Slowest relaxation of a stirred mixture of 4 species

N particles react by
2A ⇌ A + B, k = 6 forward, 3 back
2A ⇌ A + C, k = 6 forward, 2 back
A + C ⇌ 2B, k = 8 forward, 6 back
A + D ⇌ B + D, k = 6 forward, 3 back
2B ⇌ 2C, k = 9 forward, 4 back
B + D ⇌ C + D, k = 3 forward, 2 back
at rates k·nn′/N, or k·n(n − 1)/N for like reactants. Bound the master equation's least nonzero decay rate Δ, over all compositions, as N → ∞.

All bounds are rounded outwards (lower ones down, upper ones up). The percentage width comes from the printed bounds.

Write dp/dt = −Hp/N. Detailed balance holds at A:B:C:D = 1:2:3:1, so H is similar to a sum of positive terms hᵢⱼ, one for each pair of particles. It conserves n(D). Two particles: H = [[24,−3,−2,0,0], [−12,3,0,0,0], [−12,0,10,−12,0], [0,0,−8,30,−8], [0,0,0,−18,8]] on AA,AB,AC,BB,CC; H = [[6,−3,0], [−6,6,−2], [0,−3,2]] on AD,BD,CD; and H = 0 on any other pair. So a pair term has norm at most 38.359.

Upper bounds. The fractions obey a′ = −12a² + 3ab − 6ac − 6ad + 6b² + 3bd, b′ = 6a² − 3ab + 16ac + 6ad − 30b² − 6bd + 8c² + 2cd, c′ = 6a² − 10ac + 24b² + 3bd − 8c² − 2cd, d′ = 0. Near an equilibrium, linear observables are eigenfunctions up to an error of order 1/√N, so each nonzero eigenvalue x of the linearized dynamics is at least Δ. Among the species present, its matrix is minus the Jacobian. For absent species it is instead minus the rate matrix of one such particle in that background, which counts as lost when a reaction leaves two of them. A search for equilibria with low x gave these examples. By composition A:B:C:D,
0:0:0:1 has [[6,−3,0,0], [−6,6,−2,0], [0,−3,2,0], [0,0,0,0]], x²(x² − 14x + 36) = 0, so Δ ≤ 7 − √13 ≤ 3.39445.
1:2:3:0 has [[36,−27,6,0], [−54,123,−64,0], [18,−96,58,0], [0,0,0,0]]/6, x²(6x² − 217x + 990) = 0, so Δ ≤ 5.356.
1:2:3:6 has [[72,−45,6,0], [−90,159,−76,0], [18,−114,70,0], [0,0,0,0]]/12, x²(12x² − 301x + 1233) = 0, so Δ ≤ 5.157.
1:2:3:1 has [[42,−30,6,0], [−60,129,−66,0], [18,−99,60,0], [0,0,0,0]]/7, x²(49x² − 1617x + 7236) = 0, so Δ ≤ 5.339.
1:2:3:2 has [[48,−33,6,0], [−66,135,−68,0], [18,−102,62,0], [0,0,0,0]]/8, x²(16x² − 490x + 2151) = 0, so Δ ≤ 5.311.

Lower bounds. H² sums products of pair terms that coincide (≥ 0), share one particle (T) or are disjoint (R ≥ 0). If T + tR ≥ κH for n particles and some fixed t, averaging over the n-subsets of N particles gives T + tR(n − 3)/(N − 3) ≥ κH(N − 2)/(n − 2). For large N the left side is at most H², so Δ ≥ κ/(n − 2). For n = 3, κ is the least generalized eigenvalue away from the zero mode. On the classes of connected states on which H acts:
AAA,AAB,AAC,ABB,ABC,ACC,BBB,BBC,BCC,CCC: H = [[72,−6,−4,0,0,0,0,0,0,0], [−36,30,0,−6,−2,0,0,0,0,0], [−36,0,44,−12,−3,−4,0,0,0,0], [0,−12,−16,36,0,−8,0,0,0,0], [0,−12,−12,0,13,0,−36,0,0,0], [0,0,−12,−18,0,28,0,−12,0,0], [0,0,0,0,−8,0,90,0,−8,0], [0,0,0,0,0,−16,0,30,0,−24], [0,0,0,0,0,0,−54,0,8,0], [0,0,0,0,0,0,0,−18,0,24]], T = [[3636,−450,−328,60,24,16,0,0,0,0], [−2700,486,216,−234,−18,48,0,0,0,0], [−2952,324,1280,−408,−90,−152,108,24,0,0], [720,−468,−544,474,48,−144,0,96,0,0], [864,−108,−360,144,252,0,−2268,0,192,0], [432,216,−456,−324,0,520,0,−216,0,0], [0,0,96,0,−504,0,5400,0,−480,0], [0,0,96,288,0,−288,0,384,0,−384], [0,0,0,0,288,0,−3240,0,288,0], [0,0,0,0,0,0,0,−288,0,384]], κ = −8.378
AAD,ABD,ACD,BBD,BCD,CCD: H = [[36,−6,−2,0,0,0], [−24,15,−2,−6,0,0], [−12,−3,18,−12,−3,0], [0,−6,−8,42,−2,−8], [0,0,−6,−6,8,−4], [0,0,0,−18,−3,12]], T = [[720,−183,−34,36,6,0], [−732,252,22,−246,12,48], [−204,33,184,−204,−18,0], [144,−246,−136,792,−36,−120], [72,36,−36,−108,36,0], [0,108,0,−270,0,72]], 85κ⁵ − 4576κ⁴ + 79909κ³ − 479256κ² + 364992κ + 1916424 = 0, κ = −1.499
ADD,BDD,CDD: H = [[12,−6,0], [−12,12,−4], [0,−6,4]], T = [[108,−72,12], [−144,120,−32], [36,−48,20]], κ² − 14κ + 36 = 0, κ = 7 − √13
That proves nothing.
For n = 4, t = 1, κ is the least generalized eigenvalue away from the zero mode. On the classes of connected states on which H acts:
the 15 states connected to AAAA: κ = −2.202
the 10 states connected to AAAD: κ = 2.509
AADD,ABDD,ACDD,BBDD,BCDD,CCDD: H = [[48,−9,−2,0,0,0], [−36,27,−4,−12,0,0], [−12,−6,26,−12,−6,0], [0,−12,−8,54,−4,−8], [0,0,−12,−12,16,−8], [0,0,0,−18,−6,16]], T + R = [[1800,−510,−56,108,12,0], [−2040,948,−36,−780,60,96], [−336,−54,544,−336,−132,24], [432,−780,−224,1968,−152,−224], [144,180,−264,−456,284,−96], [0,216,36,−504,−72,200]], κ = 2.992
ADDD,BDDD,CDDD: H = [[18,−9,0], [−18,18,−6], [0,−9,6]], T + R = [[324,−216,36], [−432,360,−96], [108,−144,60]], κ² − 28κ + 144 = 0, κ = 14 − 2√13
That proves nothing.

Lower bounds on Δ as n grows. Knabe's version uses only the n-particle gap ε and the pair term's norm, and the other columns are κ/(n − 2):
n | largest matrix | gap ε of H ≥ | Knabe (ε − 38.359)/(n − 2) | t = 0 | t = 1 | t = 100 | seconds
3 | 10 | 1.433 | none | fails (≈ −8.4) | fails (≈ −8.4) | fails (≈ −8.4) | 0.02
4 | 15 | 3.076 | none | fails (≈ −2.2) | fails (≈ −1.1) | 3.27 | 0.03
5 | 21 | 5.29 | none | fails (≈ −1.1) | fails (≈ −0.057) | 3.39444 | 0.05
7 | 36 | 11.45 | none | fails (≈ −0.41) | 1.11 | 3.39444 | 0.08
10 | 66 | 25.04 | none | 0.0457 | 2.35 | 3.39444 | 0.1
15 | 136 | 47.52 | 0.704 | 0.399 | 3.39444 | 3.39444 | 0.4
25 | 351 | 81.46 | 1.87 | 0.691 | 3.39444 | 3.39444 | 3

So 3.39444 ≤ Δ ≤ 3.39445, a width of under 0.001% of the upper bound. A worst state (uncertified) at n = 25, t = 100 has mean composition 1:1:2:96%, against 0:0:0:100% for the best equilibrium above.